Bottom of the lowest band, from local energies, in a base-centred monoclinic lattice with space group C2/m

A particle in the infinite continuum has H = −∇² + V, where

V = 0.6 C₁ − 0.5 C₂
C₁ = cos z
C₂ = cos x cos y

The coordinates are the phases bᵢ·r of the conventional cell's reciprocal basis, so ∇² = ∂x² + 0.5∂x∂z + 1.25∂y² + 1.5∂z², with energies in units of ħ²b₁²/2m. Reciprocal vectors G = (h, j, l) have integer entries with h + j even, and |G|² = h² + 0.5hl + 1.25j² + 1.5l². Bound the least energy E₀, which is measured from V's mean.

Bounds are rounded outwards (lower ones down, upper ones up). Percentages come from the printed numbers.

Term by term, V ≥ v = −(0.6×1 + 0.5×1) = −1.1. To improve on E₀ ≥ −1.1, write H = (∇ + ∇S)†·(∇ + ∇S) + ε, with S real and periodic. Here ε = V + ∇²S − |∇S|² is the local energy of exp(−S). The first term is nonnegative and annihilates exp(−S), so min ε ≤ E₀ ≤ max ε (Barta).

Build S from C₁ and C₂. Each symmetrized wave C below has −∇²C = tC, so its coefficient in ∇Cᵢ·∇Cⱼ is that in CᵢCⱼ times (tᵢ + tⱼ − t)/2.

wave | t | size at most
C₁ | 1.5 | 1
C₂ | 2.25 | 1
C₃ = cos(x − z) cos y | 3.25 | 1
C₄ = cos 2x | 4 | 1
C₅ = cos(x + z) cos y | 4.25 | 1
C₆ = cos 2y | 5 | 1
C₇ = cos 2z | 6 | 1
C₈ = cos 2x cos 2y | 9 | 1

C₁² = 1/2 + (1/2) C₇, so |∇C₁|² = 3/4 − (3/4) C₇
C₁C₂ = (1/2) C₃ + (1/2) C₅, so ∇C₁·∇C₂ = (1/8) C₃ − (1/8) C₅
C₂² = 1/4 + (1/4) C₄ + (1/4) C₆ + (1/4) C₈, so |∇C₂|² = 9/16 + (1/16) C₄ − (1/16) C₆ − (9/16) C₈

For S = s₁C₁ + s₂C₂, ε has mean −0.75 s₁² − 0.5625 s₂², and its terms include C₁ times 0.6 − 1.5 s₁ and C₂ times −0.5 − 2.25 s₂.

The coefficients 0.4 and −2/9 would make ∇²S cancel V. Tuned for a term-by-term estimate, S = 0.4 C₁ − 0.22 C₂ gives
ε = −0.147225 − 0.005 C₂ + 0.022 C₃ − 0.003025 C₄ − 0.022 C₅ + 0.003025 C₆ + 0.12 C₇ + 0.027225 C₈.
The waves add up to at most 0.2023 in size, so E₀ ≥ −0.350.

Tuned for the true minimum, S = 0.3 C₁ − 0.21 C₂ gives
ε = −0.09230625 + 0.15 C₁ − 0.0275 C₂ + 0.01575 C₃ − 0.00275625 C₄ − 0.01575 C₅ + 0.00275625 C₆ + 0.0675 C₇ + 0.02480625 C₈.
Subdivision proves −0.251 ≤ ε ≤ 0.18 everywhere.

Since min ε is concave in S, it can be maximized numerically, and then proved by subdivision. The listed waves join S in order of their terms' sizes in the last ε above. The shortfall is measured from the upper end of −0.140333 ≤ E₀ ≤ −0.140332, which Ritz's method and a Schur complement give in 672 fully symmetric functions (the ground state is positive, so it has that symmetry).

waves in S | rounded coefficients of C₁, C₂ | E₀ ≥ | relative shortfall | time
C₁ and C₂ | 0.30, −0.21 | −0.251 | 79% | 91 ms
+ C₇, C₈ | 0.36, −0.22 | −0.174 | 24% | 0.1 s
+ C₃, C₄, C₅, C₆ | 0.37, −0.22 | −0.158 | 13% | 0.2 s
+ 8 more from the previous row's ε | 0.38, −0.22 | −0.1421 | 1.3% | 1.4 s
+ 16 more from the previous row's ε | 0.39, −0.22 | −0.14055 | 0.16% | 4.5 s

Add one wave to C₁ and C₂ and optimize again. C₃ with a rounded coefficient of 0.0053 gives E₀ ≥ −0.235 (removing 14% of the shortfall), C₄ with 0.0020 gives −0.244 (6.3%), C₅ with −0.0043 gives −0.235 (14%), C₆ with −0.0017 gives −0.244 (6.3%), C₇ with 0.014 gives −0.199 (47%) and C₈ with 0.0037 gives −0.223 (25%).

Second-order perturbation theory gives −0.6²×(1/2)/1.5 − 0.5²×(1/4)/2.25 ≈ −0.1478, which is provably too low, by about 5.3% of |E₀|.